Interstitial ordering on the simple cubic lattice, with V₁, V₂, V₃ and W

The infinite simple cubic lattice consists of the integer points (x, y, z), with metric R² = x² + y² + z². Each site has an occupation n = 0 or 1, and H = Σ V nᵢnⱼ + Σ W nᵢnⱼnₖ, counting each pair once, with couplings labelled by symmetry class. The particles model guest atoms in the large cages of a perovskite framework, ignoring any lower symmetry of the host. W acts on every image of the right triangle (0,0,0), (1,1,0), (0,0,1) (24 per site).

class | R² | example | pairs per site
1 | 1 | (0,0,0) to (1,0,0) | 3
2 | 2 | (0,0,0) to (1,1,0) | 6
3 | 3 | (0,0,0) to (1,1,1) | 4

Bound the least energy per site E₀ at each filling θ from 0 to 1, for (V₁, V₂, V₃, W) = (20, −11, 9, 6) and (−5, 2, 1, 1).

With spatial averages θ = ⟨n⟩, P = ⟨nᵢnⱼ⟩ and T = ⟨nᵢnⱼnₖ⟩, the energy per site is E = 3V₁P₁ + 6V₂P₂ + 4V₃P₃ + 24WT. An inequality that holds in every state of a small cluster can be averaged over all the cluster's symmetry images. That makes it a linear constraint on these moments in any configuration, periodic or not. Below, a, b, c, … are the values on a cluster's sites, in order, and brackets give the classes of their pairs. Coexisting domains of two structures attain the chord between their points (θ, E). Kanamori's method proves a chord to be E₀ by writing E minus the chord as a sum of nonnegative terms.

For (20, −11, 9, 6), E = 60P₁ − 66P₂ + 36P₃ + 144T. A search of periodic cells suggests these structures, with moments (θ, P₁, P₂, P₃, T):
I: the empty lattice; (0, 0, 0, 0, 0); E = 0
II: particles only where x + y + z ≡ 0 mod 2 (2-site cell); (1/2, 0, 1/2, 0, 0); E = −33
III: vacancies only at (0,0,0), (1,1,0), (1,0,1), with periods (2,0,0), (0,2,0), (0,0,2) (8-site cell); (5/8, 1/4, 1/2, 1/4, 1/8); E = 9
IV: vacancies only where 2x + 2y + z ≡ 0 mod 4 (4-site cell); (3/4, 1/2, 7/12, 1/2, 1/3); E = 115/2
V: vacancies only at (0,0,0), with periods (2,0,0), (0,2,0), (0,0,2) (8-site cell); (7/8, 3/4, 3/4, 3/4, 5/8); E = 225/2
VI: the full lattice; (1, 1, 1, 1, 1); E = 174

On the right triangle a (0,0,0), b (1,1,0), c (0,0,1) [ac in class 1; ab in 2; abc in T], L₁ = ⟨a(1−b)(1−c)⟩ = θ − P₁ − P₂ + T ≥ 0.
Chord I–II is exact, as E + 66θ = 66L₁ + 126P₁ + 36P₃ + 78T ≥ 0.
On (0,0,0), (1,1,1) [in class 3], L₂ = ⟨(1−a)(1−b)⟩ = 1 − 2θ + P₃ ≥ 0.
On the right triangle a (0,0,0), b (1,1,0), c (0,0,1) [ab in 2; bc in 3; abc in T], L₃ = ⟨b(1−a)(1−c)⟩ = θ − P₂ − P₃ + T ≥ 0.
On the rectangle a (0,0,0), b (1,1,0), c (0,0,1), d (1,1,1) [ac, bd in 1; ab, cd in 2; ad, bc in 3], the integer N = a+b+c+d has ⟨N⟩ = 4θ and ⟨N²⟩ = 4θ + 4P₁ + 4P₂ + 4P₃, so (N−2)(N−3) ≥ 0 gives L₄ = 3 − 8θ + 2P₁ + 2P₂ + 2P₃ ≥ 0.
Chord II–III is exact, as E − (336θ − 201) = 18L₁ + 84L₂ + 126L₃ + 39L₄ ≥ 0.
On the cube a (0,0,0), b (1,0,0), c (0,1,0), d (1,1,0), e (0,0,1), f (1,0,1), g (0,1,1), k (1,1,1) [ab, ac, ae, bd, bf, cd, cg, dk, ef, eg, fk, gk in 1; ad, af, ag, bc, be, bk, ce, ck, df, dg, ek, fg in 2; ak, bg, cf, de in 3], N = a+b+c+d+e+f+g+k has ⟨N⟩ = 8θ and ⟨N²⟩ = 8θ + 24P₁ + 24P₂ + 8P₃, so (N−5)(N−6) ≥ 0 gives L₅ = 15 − 40θ + 12P₁ + 12P₂ + 4P₃ ≥ 0.
Chord III–IV is exact, as E − (388θ − 467/2) = 18L₁ + 136L₂ + 126L₃ + (13/2)L₅ ≥ 0.
On the sites of L₅, N = a+b+c+d+e+f+g+k has ⟨N⟩ = 8θ and ⟨N²⟩ = 8θ + 24P₁ + 24P₂ + 8P₃, so (N−6)(N−7) ≥ 0 gives L₆ = 21 − 48θ + 12P₁ + 12P₂ + 4P₃ ≥ 0.
Chord IV–V is exact, as E − (440θ − 545/2) = 18L₁ + 136L₂ + 126L₃ + (13/2)L₆ ≥ 0.
On (0,0,0), (1,1,0) [in class 2], L₇ = ⟨(1−a)(1−b)⟩ = 1 − 2θ + P₂ ≥ 0.
On (0,0,0), (1,0,0) [in class 1], L₈ = ⟨(1−a)(1−b)⟩ = 1 − 2θ + P₁ ≥ 0.
Chord V–VI is exact, as E − (492θ − 318) = 144L₁ + 36L₂ + 78L₇ + 204L₈ ≥ 0.

So at chemical potential μ the ground state has θ = 1/2 for −66 < μ < 336, θ = 5/8 for 336 < μ < 388, θ = 3/4 for 388 < μ < 440 and θ = 7/8 for 440 < μ < 492. A linear program at fixed θ also bounds E₀, starting from the range that the one-site moment leaves each term alone (Fréchet's inequalities). The table gives its bound at the θ of II, III, IV and V as larger clusters are admitted, and the worst gap there, relative to the 117/2 by which II beats a random arrangement with the same θ, which has E = 51/2.

θ | 1/2 | 5/8 | 3/4 | 7/8 | gap
each term alone (Fréchet) | −33 | −69/4 | 69/2 | 417/4 | 45%
plus L on ≤ 3 sites | −33 | −3/4 | 51 | 225/2 | 17%
plus L on ≤ 4 sites | −33 | 9 | 51 | 225/2 | 11%
plus L on ≤ 8 sites | −33 | 9 | 115/2 | 225/2 | 0

For (−5, 2, 1, 1), E = −15P₁ + 12P₂ + 4P₃ + 24T. The candidates are:
I: θ = 0, E = 0
VII: particles only where z ≡ 0 mod 2 (2-site cell); (1/2, 1/3, 1/6, 0, 0); E = −3
VIII: vacancies only at (0,0,0), (0,1,0), (0,0,1), with periods (2,0,0), (0,2,0), (0,0,2) (8-site cell); (5/8, 5/12, 1/3, 1/4, 1/8); E = 7/4
IX: vacancies only at (0,0,0), with periods (1,0,0), (0,2,0), (0,0,2) (4-site cell); (3/4, 7/12, 1/2, 1/2, 1/3); E = 29/4
V: θ = 7/8, E = 63/4
VI: θ = 1, E = 25

On the tetrahedron a (0,0,0), b (1,0,0), c (0,1,0), d (0,0,1) [ab, ac, ad in 1; bc, bd, cd in 2], N = b+c+d−a has ⟨N⟩ = 2θ and ⟨N²⟩ = 4θ − 6P₁ + 6P₂, so N(N−1) ≥ 0 gives L₉ = θ − 3P₁ + 3P₂ ≥ 0.
Chord I–VII is exact, as E + 6θ = (3/2)L₁ + (9/2)L₉ + 4P₃ + (45/2)T ≥ 0.
On the regular tetrahedron a (0,0,0), b (1,1,0), c (1,0,1), d (0,1,1) [all pairs in class 2], N = a+b+c+d has ⟨N⟩ = 4θ and ⟨N²⟩ = 4θ + 12P₂, so (N−2)(N−3) ≥ 0 gives L₁₀ = 3 − 8θ + 6P₂ ≥ 0.
On the rectangle a (0,0,0), b (1,1,0), c (0,0,1), d (1,1,1), add these lines, whose means follow the arrows:
  a + b + c + d → 4θ
  −2(ac + bd) → −4P₁
  −2(ab + cd) → −4P₂
  −2(ad + bc) → −4P₃
  3(abc + abd + acd + bcd) → 12T
Over 2⁴ states the least sum is 0, so L₁₁ = θ − P₁ − P₂ − P₃ + 3T ≥ 0.
Chord VII–VIII is exact, as E − (38θ − 22) = (21/2)L₁ + (17/2)L₂ + (9/2)L₁₀ + (9/2)L₁₁ ≥ 0.
Chord VIII–IX is exact, as E − (44θ − 103/4) = 24L₁ + L₂ + (3/4)L₅ + (9/2)L₁₀ ≥ 0.
Chord IX–V is exact, as E − (68θ − 175/4) = 24L₁ + L₂ + (3/4)L₆ + 27L₇ ≥ 0.
Chord V–VI is exact, as E − (74θ − 49) = 24L₁ + 4L₂ + 36L₇ + 9L₈ ≥ 0.
So θ = 1/2 for −6 < μ < 38, θ = 5/8 for 38 < μ < 44, θ = 3/4 for 44 < μ < 68 and θ = 7/8 for 68 < μ < 74.

The searches whose results were kept took 2 s.